Gap of a valence-bond solid of spins 2, 3/2 and 5/2

An infinite chain repeats the sites A, B, C, D, of spins 2, 3/2, 2, 5/2. H = Σhᵢ has 2P(7/2) on AB, P(5/2) + P(7/2) on BC, 3P(7/2) + 3P(9/2) on CD and 2P(5/2) + 2P(7/2) + 2P(9/2) on DA, where P(J) projects two neighbours on total spin J. Bound the bulk gap Δ.

All bounds are rounded outwards (lower ones down, upper ones up). The percentage width comes from the printed bounds, as does the percentage after “at least”, which is rounded down.

The ground state Ω has n = 1, 2, 2, 3 spin-½ singlets on AB, BC, CD, DA, which caps J at 5/2, 3/2, 5/2, 3/2, and is unique by the AKLT argument. With x = Sᵢ·Sᵢ₊₁:
AB: J = 1/2, 3/2, 5/2, 7/2 has x = −9/2, −3, −1/2, 3, so h = (2x + 9)(x + 3)(2x + 1)/315
BC: J = 1/2, 3/2, 5/2, 7/2 has x = −9/2, −3, −1/2, 3, so h = −(2x + 9)(x + 3)(x − 4)/90
CD: J = 1/2, 3/2, 5/2, 7/2, 9/2 has x = −7, −11/2, −3, 1/2, 5, so h = −(x + 7)(2x + 11)(x + 3)(6x − 35)/3360
DA: J = 1/2, 3/2, 5/2, 7/2, 9/2 has x = −7, −11/2, −3, 1/2, 5, so h = (x + 7)(2x + 11)(6x² − 41x + 75)/2520

Upper bounds. The single mode ΣuᵢSᵢᶻΩ is orthogonal to Ω. Sᵢᶻ raises a bond's total spin J by at most 1, so the bond costs K|uᵢ − uᵢ₊₁|², with K the product of the top J's probability, the mean squared matrix element and the first penalty. Correlations are ⟨SᵢᶻSⱼᶻ⟩ = (Sᵢ+1)(Sⱼ+1)/3 times −n/(n+2) for each bond between.
bond | J: probability | squared element | K | −n/(n+2)
AB | 1/2: 1/4, 3/2: 2/5, 5/2: 7/20 | 5/2 → 7/2: 8/21 | 4/15 | −1/3
BC | 1/2: 1/2, 3/2: 1/2 | 3/2 → 5/2: 7/10 | 7/20 | −1/2
CD | 1/2: 3/10, 3/2: 21/50, 5/2: 7/25 | 5/2 → 7/2: 6/7 | 18/25 | −1/2
DA | 1/2: 8/15, 3/2: 7/15 | 3/2 → 5/2: 6/5 | 28/25 | −3/5
For uᵢ = (−1)ⁱ a cell has energy 737/75 and squared norm 576/19, so Δ ≤ 0.325. Multiplying uᵢ by 2, 4, 3, 1 on A, B, C, D changes these to 967/20 and 12713/76, so Δ ≤ 0.290. Optimizing a plane wave that alters Ω's matrix-product tensors on 1, 2, 3 sites (23, 107, 434 parameters, 0.6 s) gives Δ ≤ 0.286, 0.234, 0.229 at a phase per cell of 0. On 2 sites, waves with Sᶻ = 0, 1, 2 give 0.234, 0.234, 0.633.

On three sites the penalized spins of the two bonds overlap by 6j symbols. The lowest sectors of h₁ + h₂ with several states in which both bonds can be penalized:
sites | total spin | bond spins | overlaps | least nonzero level
ABC | 3/2 | 7/2 × 5/2,7/2 | [[4√3/35,1/35]] | (E − 1)(25E² − 75E + 48) = 0, E = (15 − √33)/10
ABC | 5/2 | 7/2 × 5/2,7/2 | [[9√3/35,4/35]] | (E − 1)(175E² − 525E + 276) = 0, E = 0.6797
ABC | 7/2 | 7/2 × 5/2,7/2 | [[2√6/7,2/7]] | (E − 1)(7E² − 21E + 6) = 0, E = (21 − √273)/14
BCD | 2 | 5/2,7/2 × 7/2 | [[9√3/35], [4/35]] | (E − 1)(175E² − 700E + 414) = 0, E = (70 − √2002)/35
BCD | 3 | 5/2,7/2 × 7/2,9/2 | [[19√15/105,√30/21], [4√3/21,√6/42]] | 490E⁴ − 3920E³ + 9793E² − 7812E + 1458 = 0, E = 0.2665
BCD | 4 | 5/2,7/2 × 7/2,9/2 | [[5√5/21,√154/21], [4√11/21,√70/42]] | (E − 4)(14E² − 56E + 39) = 0, E = (28 − √238)/14
CDA | 3/2 | 7/2 × 5/2,7/2 | [[9√3/35,4/35]] | (E − 2)(175E² − 875E + 828) = 0, E = 1.268
CDA | 5/2 | 7/2,9/2 × 5/2,7/2,9/2 | [[2√3/5,17/45,2√5/63], [√15/14,2√5/63,1/126]] | (E − 2)(1225E⁴ − 12250E³ + 40111E² − 47430E + 12960) = 0, E = 0.3837
CDA | 7/2 | 7/2,9/2 × 5/2,7/2,9/2 | [[√6/6,2/3,√110/42], [√165/21,√110/42,1/21]] | (E − 2)(E − 5)(49E² − 245E + 261) = 0, E = (35 − √181)/14
DAB | 1 | 5/2 × 7/2 | [[1/√35]] | 35E² − 140E + 136 = 0, E = (70 − 2√35)/35
DAB | 2 | 5/2,7/2 × 7/2 | [[9√3/35], [4/35]] | (E − 2)(175E² − 700E + 552) = 0, E = (70 − 2√259)/35
DAB | 3 | 5/2,7/2,9/2 × 7/2 | [[9√30/70], [4√3/21], [√6/42]] | (E − 2)²(245E² − 980E + 384) = 0, E = (70 − 2√745)/35
Over all sectors, listed or not, the nonzero levels are at least 0.3198 on ABC; 0.2664 on BCD; 0.3837 on CDA; 0.4403 on DAB. As H² ≥ Σ(hᵢ + hᵢ₊₁)² − Σhᵢ², and h² is at most its largest weight times h, H² ≥ γH holds with γ, set by CD, equal to 0.2664 + 0.3837 − 3, which is not positive.

Lower bounds. Let εₘ be the least nonzero level of m consecutive terms with open ends. Terms more than 1 apart commute, so their products are ≥ 0, and ‖h‖ ≤ 3. Squaring the block and adding its translates, as Knabe did, then gives Δ ≥ (mεₘ − 3)/(m − 1), which no length below makes positive. More flexibly, a semidefinite program makes Σᵢⱼhᵢhⱼ/(m − |i − j|) − γΣhᵢ/m + Y⊗1 − 1⊗Y ≥ 0 on the block, where Y acts on the excited states of m − 1 terms, within each total spin. Over all translates Y cancels and only distant products are missing, so H² ≥ γH and Δ ≥ γ.
m | largest matrix | εₘ ≥ | its total spin and sites | unknowns in Y | γ | seconds
2 | 5 | 0.2664 | 3, BCD | 8 | fails (≈ −1.1) | 0.05
3 | 16 | 0.2499 | 2, ABCD | 124 | 0.0353 | 0.4
4 | 72 | 0.2616 | 7/2, DABCD | 1959 | 0.208 | 3
5 | 312 | 0.2646 | 3/2, CDABCD | – | not run | 0.9

What mattered at m = 4. Each version of that inequality is limited by a worst block state (uncertified), whose products at distance 0, 1, … add up to about the best γ, in units of its energy. With Y = 0 it has 25, 53, 14, 8% of its energy on successive terms, whereas Y forces equal shares, on average over where the block starts.
version | % of its energy in the leading parts of h | products by distance | γ
Y = 0 | DA(5/2): 45, CD(7/2): 24, AB(7/2): 14, BC(5/2): 8, the rest: 9 | 2.169, −2.576, 0.244, 0.004 | none
no products beyond distance 1 | DA(5/2): 28, BC(5/2): 24, CD(7/2): 22, AB(7/2): 15, the rest: 11 | 1.964, −2.240 | none
full | BC(5/2): 40, DA(5/2): 21, CD(7/2): 18, AB(7/2): 16, the rest: 5 | 1.768, −1.804, 0.235, 0.009 | 0.208

So 0.208 ≤ Δ ≤ 0.229, a width of 9.2% of the upper bound. The bound from the best explicit u above is too high by at least 26%.